Closed-form bounds for a C₂₄H₁₈ hydrocarbon with four hexagons in the Hubbard model

The molecule is C₂₄H₁₈, with the SMILES C=Cc1c2ccccc2c(C=Cc2ccccc2)c2ccccc12. Its 24 carbons, numbered in that order, have one π orbital each, and the 27 bonds are 1–2–…–18, 19–20–21–22–23–24, 3–24, 4–9, 10–19, 13–18 and 19–24. The Hamiltonian is H = −t Σ hᵢⱼ + U Σ nᵢ↑nᵢ↓, where hᵢⱼ = Σσ (c†ᵢσ cⱼσ + h.c.) hops along a bond. Here t = 1 and U = 2.4, so energies are in units of t.

We bracket E₀, the lowest energy of this finite lattice model with 24 π electrons, from the bond graph and its spectrum. Working figures are rounded, while bounds come from interval arithmetic.

Bounds are rounded outwards (lower ones down, upper ones up), and working figures to the nearest. Gaps and percentages come from the printed bounds, and a percentage after “at least” is rounded down.

The graph is bipartite, with the 12 atoms 1, 3, 5, 7, 9, 11, 13, 15, 17, 19, 21 and 23 on one sublattice and 12 on the other, so by Lieb's theorem the ground state has spin 0. Its adjacency matrix A has no zero eigenvalues, and the eigenvalues are ±x, where y = x² solves y¹² − 27y¹¹ + 314y¹⁰ − … + 64 = 0. So x = 2.5207, 2.1463, 2, 1.7762, 1.5658, 1.3217, 1 (four times), 0.7878 and 0.2553. Dropping the repulsion gives E₀ ≥ −2Σx ≥ −32.748.

At half filling the repulsion equals 1.2Σ(nᵢ − 1)². Give each atom all of its repulsion and half of each hop. Its d neighbours act as one orbital with hopping √d/2, so that star's lowest energy is 0.6 − √(0.36 + d). With one of degree 1, 16 of degree 2 and seven of degree 3, E₀ ≥ −0.5662 − 16×0.9363 − 7×1.2331 = −24.1787.

Langer and Mattis's bound splits H − 14.4 by spin, into two copies of Tσ + 0.6Σsᵢ(nᵢσ − ½), where Tσ is one spin's hopping and sᵢ = 2nᵢ,−σ − 1 = ±1 is conserved. With s the diagonal matrix of those signs, each is at least −½tr√(A² + 0.36 − 0.6(As + sA)). Changing sign on one sublattice reverses only the last term, so by concavity it can be dropped:
E₀ ≥ 14.4 − tr√(A² + 0.36) ≈ 14.4 − 2(2.5911 + 2.2286 + 2.0881 + 1.8748 + 1.6768 + 1.4515 + 4×1.1662 + 0.9903 + 0.6521) = −22.0362, and the certified bound is E₀ ≥ −22.037.

Counting closed walks avoids the eigenvalues. From tr A² = 54, Jensen's inequality gives E₀ ≥ 14.4 − 24√(9/4 + 0.36) ≥ −24.374. The graph has 27 bonds, 37 two-bond paths, 53 three-bond paths, seven three-armed stars and four 6-cycles, so tr A⁴ = 2×27 + 4×37 = 202 and tr A⁶ = 2×27 + 12×37 + 6×53 + 12×7 + 12×4 = 948. The Gauss rule with these moments of y = x² has nodes at the roots of 69y² − 423y + 371, 1.0605 and 5.0699, with weights 16.8799 and 7.1201. It can only overestimate √(y + 0.36), whose fourth derivative is negative, so E₀ ≥ −22.310, which recovers 88% of the 2.337 that Jensen lost.

For upper bounds, let the two spins fill the negative levels of −A with opposite staggered potentials ±Δ. At Δ = 0.4, with ω = √(x² + Δ²), each eigenvalue ±x contributes −x²/ω to the hopping energy and Δ/ω to the total staggered moment.

x | eigenvalues | ω | x²/ω | Δ/ω
2.5207 | 2 | 2.5522 | 2.4896 | 0.1567
2.1463 | 2 | 2.1833 | 2.1099 | 0.1832
2.0000 | 2 | 2.0396 | 1.9612 | 0.1961
1.7762 | 2 | 1.8207 | 1.7328 | 0.2197
1.5658 | 2 | 1.6161 | 1.5171 | 0.2475
1.3217 | 2 | 1.3809 | 1.2650 | 0.2897
1.0000 | 8 | 1.0770 | 0.9285 | 0.3714
0.7878 | 2 | 0.8835 | 0.7025 | 0.4527
0.2553 | 2 | 0.4745 | 0.1374 | 0.8430

The hopping energy is −31.2590, and the moment per atom is m = 0.33952. Each atom's double occupancy is (1 − mᵢ²)/4, and uneven moments only lower the total, so this spin-density wave's repulsion is at most 14.4(1 − m²) ≈ 12.7401, and E₀ ≤ −18.518. A self-consistent unrestricted determinant reaches −18.573, with |n↑ − n↓| = 0.64 (1), 0.49 (12), 0.44 (2), 0.43 (11), 0.39 (3), 0.37 (10), 0.36 (5, 23), 0.35 (8, 20), 0.34 (14, 18), 0.33 (6, 7, 21, 22), 0.32 (16), 0.30 (15, 17), 0.27 (4, 9, 19, 24) and 0.26 (13) on the atoms in brackets.

The free determinant Φ can also be mixed with Σ(nᵢ↑ − ½)(nᵢ↓ − ½)Φ. Φ's bond orders pᵢⱼ = (sign A)ᵢⱼ are 0.873 (1–2), 0.462 (2–3), 0.530 (3–4), 0.559 (4–5), 0.509 (4–9), 0.723 (5–6), 0.601 (6–7), 0.721 (7–8), 0.564 (8–9), 0.521 (9–10), 0.497 (10–11), 0.778 (11–12), 0.447 (12–13), 0.595 (13–14), 0.683 (14–15) and 0.655 (15–16) up to symmetry. Before rounding, they have Σp⁴ = 4.430 over all pairs and Σp³ = 6.553 over bonds. By Wick's theorem the new state has norm² v = (24 + 2×4.430)/16 = 2.054, and lies (32.748 + 2×6.553)/(4v) = 5.581 above Φ. This two-state mixture has about −18.348 + 2.7905 − √(2.7905² + 5.76v), and gives E₀ ≤ −19.986.

With the two-state mixture, −22.037 ≤ E₀ ≤ −19.986, a gap of 10% of that state's binding energy from separate atoms. A matrix-product state of bond dimension 200 reaches −20.676, so at least 33% of that gap is on the upper side. Redoing the closed-form constructions at other U, with Δ retuned (to 0, the free determinant, for U ≤ 1), gives:

U | E₀ ≥ | ≤ spin-density wave | ≤ two-state mixture | gap to the best of these
0.5 | −29.940 | −29.747 | −29.838 | 0.34%
1 | −27.482 | −26.747 | −27.094 | 1.4%
2 | −23.408 | −20.751 | −21.957 | 6.6%
4 | −17.663 | −12.442 | −12.332 | 42%
8 | −11.405 | −6.599 | 6.244 | 73%
16 | −6.404 | −3.355 | 42.945 | 91%